Confinement by zero-point motion across flat valleys

(a) A particle in four dimensions has H = −∇² + V with V = 2x²u² + y²z²/2 + 2y²u² + 2z²u² (ħ²/2m = 1). E₀ is its lowest energy. V vanishes along every axis. Show that the spectrum is discrete all the same, and enclose E₀.
(b) As in (a), with V = 8x²u² + y²z²/2 + 2y²u² + 2z²u².

Bounds are rounded outwards (lower ones down, upper ones up), and the constant 1.018 is rounded down. Percentage gaps come from the rounded numbers as printed.

(a) Split each term 2kx²y² of V into equal halves. One borrows a share s of y's kinetic energy, with −s∂²/∂y² + kx²y² ≥ √(sk)|x|, and the other borrows likewise from x. What is left separates, and −μ∂²/∂x² + g|x| ≥ 1.018(μg²)^(1/3) by the first zero of Ai′. That operator has a discrete spectrum, so H has too.

Let x lend 9/16, y lend 1/4, z lend 1/4 and u lend 9/64 to each term that contains it. Then
  x: μ = 1 − (9/16) = 7/16, g = √((9/64)·1) = 3/8, μg² = 63/1024
  y: μ = 1 − 2(1/4) = 1/2, g = √((1/4)·(1/4)) + √((9/64)·1) = 1/4 + 3/8 = 5/8, μg² = 25/128
  z: μ = 1 − 2(1/4) = 1/2, g = √((1/4)·(1/4)) + √((9/64)·1) = 1/4 + 3/8 = 5/8, μg² = 25/128
  u: μ = 1 − 3(9/64) = 37/64, g = √((9/16)·1) + √((1/4)·1) + √((1/4)·1) = 3/4 + 1/2 + 1/2 = 7/4, μg² = 1813/1024
so E₀ ≥ 1.018[(63/1024)^(1/3) + (25/128)^(1/3) + (25/128)^(1/3) + (1813/1024)^(1/3)] > 2.81.

Upper bound. Let ψ² be Gaussian with variances (α, β, δ, ε) and mean 0, so that its kinetic energy is 1/(4α) + 1/(4β) + 1/(4δ) + 1/(4ε). Here ⟨V⟩ = 2αε + βδ/2 + 2βε + 2δε. With α = 1, β = 1/2, δ = 1/2 and ε = 1/4, E₀ ≤ (1/4 + 1/2 + 1/2 + 1) + (1/2 + 1/8 + 1/4 + 1/4) = 27/8 < 3.38.

So 2.81 ≤ E₀ ≤ 3.38, a gap of 17% of the upper bound.

(b) Let x lend 16/25, y lend 4/25, z lend 4/25 and u lend 4/25 to each term that contains it. Then
  x: μ = 1 − (16/25) = 9/25, g = √((4/25)·4) = 4/5, μg² = 144/625
  y: μ = 1 − 2(4/25) = 17/25, g = √((4/25)·(1/4)) + √((4/25)·1) = 1/5 + 2/5 = 3/5, μg² = 153/625
  z: μ = 1 − 2(4/25) = 17/25, g = √((4/25)·(1/4)) + √((4/25)·1) = 1/5 + 2/5 = 3/5, μg² = 153/625
  u: μ = 1 − 3(4/25) = 13/25, g = √((16/25)·4) + √((4/25)·1) + √((4/25)·1) = 8/5 + 2/5 + 2/5 = 12/5, μg² = 1872/625
so E₀ ≥ 1.018[(144/625)^(1/3) + (153/625)^(1/3) + (153/625)^(1/3) + (1872/625)^(1/3)] > 3.36.

Upper bound. Here ⟨V⟩ = 8αε + βδ/2 + 2βε + 2δε. With α = 1/3, β = 2/3, δ = 2/3 and ε = 1/6, E₀ ≤ (3/4 + 3/8 + 3/8 + 3/2) + (4/9 + 2/9 + 2/9 + 2/9) = 37/9 < 4.12.

So 3.36 ≤ E₀ ≤ 4.12, a gap of 18% of the upper bound.